Proving the ground-state spin of a linear bridge between formally t₂g³ and t₂g⁴ ions as the hopping varies

The cluster has eight orbitals and 11 electrons, with model parameters in eV:
- ions A and B: orbitals xz, yz and xy at ε = −6, with xy raised by 0.3; U = 3, J = 0.5
- ligand L: orbitals x and y at ε = −8; U = 4, J = 0.8
Each atom has Σ εᵢnᵢ + U Σ nᵢ↑nᵢ↓, plus Kanamori's (U − 5J/2)nᵢnⱼ − 2J Sᵢ·Sⱼ + J(c†ᵢ↑c†ᵢ↓cⱼ↓cⱼ↑ + h.c.) for each pair of its orbitals. The hopping −t Σσ (c†ᵢσ cⱼσ + h.c.) has t = 0.4 for A(xz)–L(x), A(yz)–L(y), B(xz)–L(x) and B(yz)–L(y).

Let H(λ) be this Hamiltonian with every hopping multiplied by λ. E(S) is the finite model's lowest energy with 11 electrons and total spin S. Which spin is lowest at each point of 1 ≤ λ ≤ 2.4?

Lower bounds are rounded down, intervals where the spin is proved are rounded inwards, and those that contain a crossing outwards. Percentages come from the printed intervals.

Values on a grid prove nothing in between, but each E is a minimum of functions linear in λ, and so is concave. It therefore lies above the chord through any two lower bounds, between their points, and below the straight line ⟨H(λ)⟩ of any one trial state, whose slope is that state's hopping energy per unit λ. The lower bounds below come from verified Cholesky factorizations (the numbers of multiplets are 504 for S = 3/2 and 56 for S = 5/2; 1.8 s in all), and the lines from the lowest state at each point, rounded upwards.

λ | E(3/2) ≥ | line above E(3/2) | E(5/2) ≥ | line above E(5/2) | other spins ≥
1 | −41.8021 | −41.1105 − 0.6915λ | −41.8223 | −41.1243 − 0.6979λ | −41.7759
1.5 | −42.1905 | −40.9121 − 0.8521λ | −42.2040 | −40.9774 − 0.8176λ | −42.1569
1.78 | −42.4392 | −40.7957 − 0.9233λ | −42.4395 | −40.9047 − 0.8621λ | −42.4051
1.8 | −42.4577 | −40.7871 − 0.928λ | −42.4568 | −40.8997 − 0.8649λ | −42.4237
2.4 | −43.0550 | −40.5127 − 1.0592λ | −42.9971 | −40.7619 − 0.9313λ | −43.0248

The lines above E(3/2) from λ = 1.8 and 2.4 meet at λ ≈ 2.0915, at a height of −42.7280. The nearest rival chord, under E(5/2), is at −42.7193 there and clears both ends too, so S = 3/2 on that whole interval. The points were chosen one at a time, each near the middle of a long stretch that was still open. Using every interval's chords and the lines from its two ends, they decide this much:

point added | proved | share of the range left open
1 and 2.4 | S = 5/2 on (1, 1.1); S = 3/2 on (2.23, 2.4) | 81%
1.5 | S = 5/2 on (1, 1.59); S = 3/2 on (2.09, 2.4) | 36%
1.8 | S = 5/2 on (1, 1.754); S = 3/2 on (1.792, 2.4) | 2.7%
1.78 | S = 5/2 on (1, 1.7806); S = 3/2 on (1.7856, 2.4) | 0.36%

The sextet and the quartet cross somewhere in 1.7806 ≤ λ ≤ 1.7856. At λ = 1.78 their lines' slopes are −0.8621 and −0.9233, so raising λ favours the quartet.